The 5fπ level of FH⁹⁺ at R = 3 bohr

An electron in ℝ³ has H = −½Δ − 9/r_A − 1/r_B in atomic units, with A and B fixed 3 apart. In ξ = (r_A+r_B)/3 and η = (r_B−r_A)/3, 5fπ has axial angular momentum m = 1, one node in ξ and 2 nodes in η. We enclose the 5fπ eigenvalue E.

Bounds are rounded outwards (lower ones down, upper ones up). Gaps and percentages come from the printed numbers, unless stated otherwise.

At R = 0 the level is the 5f state of charge 10, at −2. 3pπ, 4dπ and 5fπ never cross, so at large R they end at −9/2 (n = 3 on A), −81/32 (n = 4 on A) and −81/50 (n = 5 on A), 5fπ with parabolic numbers n₁ = 1, n₂ = 2.

With E = −(2/9)p², 2r_Ar_B(H−E) splits into
X = −∂(ξ²−1)∂ + 1/(ξ²−1) + p²(ξ²−1) − 30ξ on ξ > 1 and Y = −∂(1−η²)∂ + 1/(1−η²) + p²(1−η²) − 24η on |η| < 1.
Let α be X's second eigenvalue, and β Y's third. Both grow with p, and they cancel at the p of 5fπ. So any p and λ with α ≥ λ ≥ −β prove E ≥ −(2/9)p², and the reverse inequalities prove the reverse.

For a lower bound take p = 2.96 and λ = −18.8, and put ν = 30/2p = 375/74 and x = 5.92(ξ−1). Expand in Laguerre functions, f = √x e^(−x/2) Σ cₖLₖ⁽¹⁾(x), whose squared norms go as the binomials C(k+1,1). X is the diagonal 11.84(k+1) − ν(ν−1) − 30, plus D†D with D = x d/dx + x/2 − 301/74, minus 2.96/(x+11.84). D†D is a sum of squares that link neighbouring k. The last term is −1/4 plus more squares, since f²x/(x+11.84) is the minimum of (f−d)² + xd²/11.84 over a second series d with coefficients dₖ. Dropping the squares that reach k ≥ 4 can only lower X + 18.8. It leaves a diagonal tail ≥ 27.1 and this form, exact in the proof and rounded here:
−20.22c₀² − 16.77c₁² + 10.37c₂² + 61.19c₃² + (3.568c₀ + 2c₁)² + 2(2.568c₁ + 3c₂)² + 3(1.568c₂ + 4c₃)² + 0.25(c₀ − d₀)² + 0.5(c₁ − d₁)² + 0.75(c₂ − d₂)² + (c₃ − d₃)² + 0.04223(d₀ − d₁)² + 0.1267(d₁ − d₂)² + 0.2534(d₂ − d₃)².
Gaussian elimination, here and below on the exact form, gives the pivots 0.292 (d₀), −7.46 (c₀), 0.663 (d₁), 7.31 (c₁), 1.10 (d₂), 3.79 (c₂), 1.19 (d₃), 16.6 (c₃). Each negative one counts an eigenvalue under λ, and with one negative pivot, α ≥ −18.8.

On series Σ (2l+1)uₗPₗ⁽¹⁾(η) of associated Legendre functions, Y − 18.8 has the form Σ C(l+1,2)[(2l+1)(l²+l−42.8)uₗ² + 24(l+2)(uₗ−uₗ₊₁)² + 8.7616(l+2)(l+3)(uₗ−uₗ₊₂)²/(2l+3)]. Dropping the squares that reach l ≥ 9 leaves a tail ≥ 47.2 and this symmetric 8×8 band matrix:
l | diagonal | to l+1 | to l+2 | pivot
1 | −29.37 | −72 | −21.03 | −29.4
2 | −116.9 | −288 | −75.10 | 59.6
3 | −89.34 | −720 | −175.2 | −1012
4 | 517.6 | −1440 | −334.5 | 1446
5 | 2589 | −2520 | −566.1 | 1515
6 | 7551 | −4032 | −883.2 | 2255
7 | 16190 | −6048 | – | 4524
8 | 24802 | – | – | 10172
With 2 negative pivots, β ≥ 18.8 and E ≥ −(2/9)(2.96)² ≥ −1.948.

For an upper bound keep every square, but set the coefficients with k ≥ 4 or l ≥ 9 to zero, which can only raise α and β. At p = 2.94, λ = −19 and ν = 250/49, X + 19 gives
−20.42c₀² − 17.32c₁² + 9.304c₂² + 59.44c₃² + (3.602c₀ + 2c₁)² + 2(2.602c₁ + 3c₂)² + 3(1.602c₂ + 4c₃)² + 4(0.6020c₃)² + 0.25(c₀ − d₀)² + 0.5(c₁ − d₁)² + 0.75(c₂ − d₂)² + (c₃ − d₃)² + 0.04252(d₀ − d₁)² + 0.1276(d₁ − d₂)² + 0.2551(d₂ − d₃)² + 0.4252d₃²,
with pivots 0.293 (d₀), −7.41 (c₀), 0.664 (d₁), 7.30 (c₁), 1.11 (d₂), 2.10 (c₂), 1.61 (d₃), −66.0 (c₃), so α < −19. Y − 19 gives Σ C(l+1,2)[(2l+1)(l²+l−43)uₗ² + 24(l+2)(uₗ−uₗ₊₁)² + 8.6436(l+2)(l+3)(uₗ−uₗ₊₂)²/(2l+3)]:
l | diagonal | to l+1 | to l+2 | pivot
1 | −30.26 | −72 | −20.74 | −30.3
2 | −120.9 | −288 | −74.09 | 50.4
3 | −100.4 | −720 | −172.9 | −1215
4 | 494.1 | −1440 | −330.0 | 1328
5 | 2546 | −2520 | −558.5 | 1323
6 | 7480 | −4032 | −871.3 | 1300
7 | 17380 | −6048 | – | −3903
8 | 35109 | – | – | 57911
With 3 negative pivots, β < 19 and E < −1.920.

Keeping N Laguerre and L Legendre terms, and tuning p, gives these bounds on E. The spreads are the distances between the two bounds on α, and on β, at the true p.
N | L | α spread | β spread | lower | upper | gap/(−E) | time
0 | 0 | – | – | −7.47 | none | – | 5 ms
3 | 4 | 0.5 | 17 | −3.31 | −1.64 | 86% | 8 ms
3 | 6 | 0.5 | 3 | −2.12 | −1.89 | 12% | 9 ms
4 | 8 | 0.003 | 0.07 | −1.9392 | −1.9342 | 0.26% | 9 ms
4 | 10 | 0.003 | 0.0003 | −1.93480 | −1.93460 | 0.010% | 9 ms
5 | 12 | 4×10⁻⁶ | 5×10⁻⁷ | −1.93467518 | −1.93467488 | 1.6×10⁻⁵% | 9 ms
6 | 14 | 5×10⁻⁸ | 3×10⁻¹⁰ | −1.9346749976 | −1.9346749943 | 1.7×10⁻⁷% | 9 ms
The first row, with no squares, solves 8p + 15/p − 225/p² = 42.25. With long cuts but one whole group of squares omitted, the bound is −4.36 without 24(1−η) (125% too low), −2.54 without p²(1−η²) (31% too low), −2.39 without D†D (24% too low) and −1.9387 without the differences of the dₖ (0.21% too low).

Uncertified, the eigenfunctions of X and Y for 5fπ have ⟨ξ⟩ = 1.791, ⟨ξ²⟩ = 3.681, ⟨η⟩ = 0.100 and ⟨η²⟩ = 0.268. So ⟨1/r_A⟩ = (2/3)(1.791 + 0.100)/(3.681 − 0.268) = 0.369, ⟨1/r_B⟩ = (2/3)(1.791 − 0.100)/(3.681 − 0.268) = 0.330. Their unrounded values give ⟨−½Δ⟩ = 1.72 and, by the virial theorem, dE/dR = 0.071.

Changing B's charge at R = 3, cuts that reach a gap of 0.01% before rounding give:
Z_B | p | N | L | E
0 | 2.7 | 4 | 10 | [−1.6201, −1.6199]
0.25 | 2.8 | 4 | 10 | [−1.6960, −1.6958]
0.5 | 2.8 | 4 | 10 | [−1.7737, −1.7735]
0.75 | 2.9 | 4 | 10 | [−1.8533, −1.8530]
1 | 3.0 | 4 | 10 | [−1.9348, −1.9346]
1.25 | 3.0 | 4 | 10 | [−2.0185, −2.0182]
1.5 | 3.1 | 4 | 10 | [−2.1044, −2.1041]